Stability against breakup of an exciton on a neutral donor with hole mass 1.5 and electron masses 10 and 1

Four point charges move in continuous three-dimensional space, with H = Σ pᵢ²/2mᵢ + Σᵢ<ⱼ qᵢqⱼ/rᵢⱼ and ħ = 1. Particles 1 to 4 have charges +1, −1, +1, −1 and masses ∞, 10, 1.5, 1. E is the bottom of the spectrum. Labels such as 12 name groups of particles. Is there a bound state, and by how much?

All bounds are rounded outwards (lower ones down, upper ones up). Percentages come from the printed numbers and, except the first trial function's, are rounded down.

By the HVZ theorem the continuum starts at the lowest breakup into two fragments. A trial energy proves binding only against lower bounds on those. A fragment with no attraction counts as 0, and a pair with attraction −g/r and ν = 1/mᵢ + 1/mⱼ has −g²/(2ν). Triples are bounded below by a verified local energy (Barta) or by their pairs. Upper bounds come from Gaussians or from their own breakups. Rounded outwards:
12: g = 1, ν = 0.1, energy −5
14: g = 1, ν = 1, energy −0.5
23: g = 1, ν = 23/30, energy [−0.652174, −0.652173]
34: g = 1, ν = 5/3, energy −0.3
123: [−5.006680, −5.000000], not shown to be below its pair 12
124: [−5.008000, −5.000000], not shown to be below its pair 12
134: [−0.501740, −0.500000], not shown to be below its pair 14
234: [−0.653380, −0.652173], not shown to be below its pair 23

The breakups are:
fragments | their charges | energy
12 + 34 | 0, 0 | −5.3
124 + 3 | −1, +1 | [−5.008000, −5.000000]
123 + 4 | +1, −1 | [−5.006680, −5.000000]
14 + 23 | 0, 0 | [−1.152174, −1.152173]
234 + 1 | −1, +1 | [−0.653380, −0.652173]
134 + 2 | +1, −1 | [−0.501740, −0.500000]
13 + 24 | +2, −2 | 0
The lowest is 12 + 34.

A first trial function is exp(−Σ aᵢⱼrᵢⱼ²), with a₁₂ = 28, a₁₄ = 0.0019, a₂₃ = 0.0032, a₃₄ = 0.10 and the rest zero. Its kinetic energy is (3/2)Σaν ≈ (3/2)(28 × 0.1 + 0.0019 × 1 + 0.0032 × 23/30 + 0.10 × 5/3) ≈ 4.46. Each ⟨1/r⟩ is √(8/(πΩ)), where Ω is the pair's resistance in a network of conductances aᵢⱼ: Ω₁₂ = 0.03571, Ω₁₃ = 197.5, Ω₁₄ = 200.0, Ω₂₃ = 197.5, Ω₂₄ = 200.0, Ω₃₄ = 9.882. The potential energy is −8.445 + 0.1135 − 0.1128 − 0.1135 + 0.1128 − 0.5076 ≈ −8.95. The total, about −4.49, is 15% short of −5.300000.

Sums of such Gaussians, with every aᵢⱼ locally optimized as a random search adds terms, under a growing cap on their widths, give in ball arithmetic the upper bounds U. Margins are relative, and rounded down.
Gaussians | U | margin below −5.300000 | seconds
1 | −4.4960 | −15.2% | 0.07
3 | −5.2223 | −1.47% | 0.3
8 | −5.2886 | −0.216% | 0.8
20 | −5.299233 | −0.0145% | 1.6
60 | −5.299892 | −0.00204% | 2.9
200 | −5.299940 | −0.00114% | 11

The best U stays 6.0×10⁻⁵ above the fragments' upper bound, with ⟨r₂₄⟩ = 89 in the last trial state. So no binding is found, though these bounds don't exclude it. A separate splitting of H into triples gives E ≥ −5.312, so the binding energy is at most 0.0120.